Weighted Anderson clusters for a spin-(½, 1, 1, ½) Heisenberg strip with four sites and one hexagon per cell

Each cell n ∈ ℤ has spins aₙ, bₙ, cₙ and dₙ of lengths ½, 1, 1 and ½ (ħ = 1), and

H = Σₙ [aₙ·bₙ + cₙ·aₙ₊₁ + aₙ·aₙ₊₁ + bₙ·dₙ + dₙ·cₙ₊₁].

Bound the ground-state energy per cell, e, by sharing each coupling among its copies in a finite cluster, equally and then optimally.

Gaps and percentage ranges come from the printed, rounded bounds, and the ranges are rounded outwards (lower ends down, upper ends up). A tiny safety margin can put a bound just below a level that is a round number.

If the translates of K add up to H, then e is at least K's lowest level. All bounds are verified and rounded outwards. On the consecutive sites d₁, a₂, b₂, c₂, d₂, a₃ (written d₁…a₃), equal shares give

K = a₂·b₂ + c₂·a₃ + a₂·a₃ + b₂·d₂ + d₁·c₂.

The sectors of K begin at −4.089 for total spin 0 (6 multiplets), −3.306 for 1 (13), −2.069 for 2 (11), −0.202 for 3 (5) and 2.25 for 4 (1). So e ≥ −4.089.

On a₁…c₂, equal shares give

K = (1/2) (a₁·b₁ + a₂·b₂) + c₁·a₂ + a₁·a₂ + b₁·d₁ + d₁·c₂.

The lowest sectors of K begin at −3.3202 for total spin ½ (30 multiplets), −3.281 for 3/2 (42), −3.198 for 5/2 (34) and −2.761 for 7/2 (18). So e ≥ −3.321.

The lowest multiplet has ⟨a₁·b₁⟩ = −0.85 and ⟨a₂·b₂⟩ = −0.53. To first order, moving part of a positive coupling to a copy with a higher mean raises the level. Optimizing and rounding gives

K = a₂·b₂ + c₁·a₂ + a₁·a₂ + b₁·d₁ + d₁·c₂.

The lowest sectors of K begin at −3.25000 for total spin ½, −3.25000 for 3/2, −3.25 for 5/2 and −3.25 for 7/2. So e ≥ −3.25001. This cluster's −3.248 in the table below uses the shares before rounding.

Matrix-product states of bond dimension χ give e ≤ −2.651 (χ = 2), −3.015 (χ = 4), −3.063 (χ = 8), −3.070 (χ = 16), −3.073 (χ = 32) and −3.074 (χ = 48). For 9 of the 16 clusters tried, picked by their results, the table has the lower bound with equal shares, that level's total spin, and the bound with optimized shares. A gap is the distance to −3.074 as a fraction of |e| ≈ 3.074.

cluster | spins | states | equal shares | total spin | gap | optimized | gap | time
d₁…a₃ | 6 | 144 | −4.089 | 0 | 33% | −4.089 | 33% | 0.02 s
a₁…c₂ | 7 | 648 | −3.321 | ½ | 8.0% | −3.248 | 5.7% | 0.05 s
a₁…d₂ | 8 | 1296 | −3.490 | 0 | 14% | −3.248 | 5.7% | 0.09 s
b₁…a₃ | 8 | 1296 | −3.424 | 0 | 11% | −3.247 | 5.6% | 0.09 s
c₁…b₃ | 8 | 1296 | −3.652 | 0 | 19% | −3.646 | 19% | 0.05 s
d₁…c₃ | 8 | 1296 | −3.424 | 0 | 11% | −3.247 | 5.6% | 0.09 s
a₁…a₃ | 9 | 2592 | −3.469 | ½ | 13% | −3.196 | 4.0% | 0.2 s
a₁…b₃ | 10 | 7776 | −3.367 | ½ | 9.5% | −3.173 | 3.2% | 0.4 s
c₁…a₄ | 11 | 15552 | −3.405 | 1 | 11% | −3.164 | 2.9% | 1 s

So −3.164 ≤ e ≤ −3.074. The lower bound comes from the row c₁…a₄, whose shares are listed below. The cluster c₁…b₃, which cuts a₁·a₂, b₁·d₁, d₀·c₁ on the left and a₃·a₄, b₃·d₃, d₂·c₃ on the right, leaves an optimized gap of 0.572, which is 3.3 times the 0.173 of b₁…a₃, which cuts a₁·b₁, a₁·a₂, d₀·c₁ on the left and a₃·b₃, a₃·a₄, d₂·c₃ on the right. On a₁…a₃ optimizing gains 0.273. With the rest kept equal, reweighting aₙ·bₙ alone recovers 27% of the unrounded gain; cₙ·aₙ₊₁ alone, 11%; aₙ·aₙ₊₁ alone, under 0.1%; bₙ·dₙ alone, 57% (separate gains need not add up).

On c₁…a₄, the rounded shares below, listed from left to right, prove e ≥ −3.164. At the optimum, some state of the lowest level gives all copies of a term one mean. The means are uncertified.

term | copies' means at equal shares | new shares | common mean at the optimum | trial state
aₙ·bₙ | −0.79, −0.73 | 0.42, 0.58 | −0.700 | −0.690
cₙ·aₙ₊₁ | −0.63, −0.53, −0.89 | 0.35, 0.58, 0.07 | −0.707 | −0.690
aₙ·aₙ₊₁ | −0.23, −0.27 | 0.64, 0.36 | −0.268 | −0.228
bₙ·dₙ | −0.72, −0.98 | 0.96, 0.04 | −0.729 | −0.733
dₙ·cₙ₊₁ | −0.99, −0.74 | 0.05, 0.95 | −0.759 | −0.733

The classical energy is −2.25, so fluctuations deepen it by 36.6 to 40.7%. Linear spin-wave theory gives −3.0282, above [−3.164, −3.074].

With coupling J on dₙ·cₙ₊₁, the cluster a₁…c₂ has these rounded best shares. The upper bounds use χ ≤ 16.

J | equal-share bound | shares of aₙ·bₙ | e ≥ | e ≤
0.25 | −2.869 | 0.1, 0.9 | −2.805 | −2.640
0.5 | −2.984 | 0.1, 0.9 | −2.919 | −2.751
1.5 | −3.735 | 0, 1 | −3.656 | −3.467
2 | −4.185 | 0, 1 | −4.101 | −3.904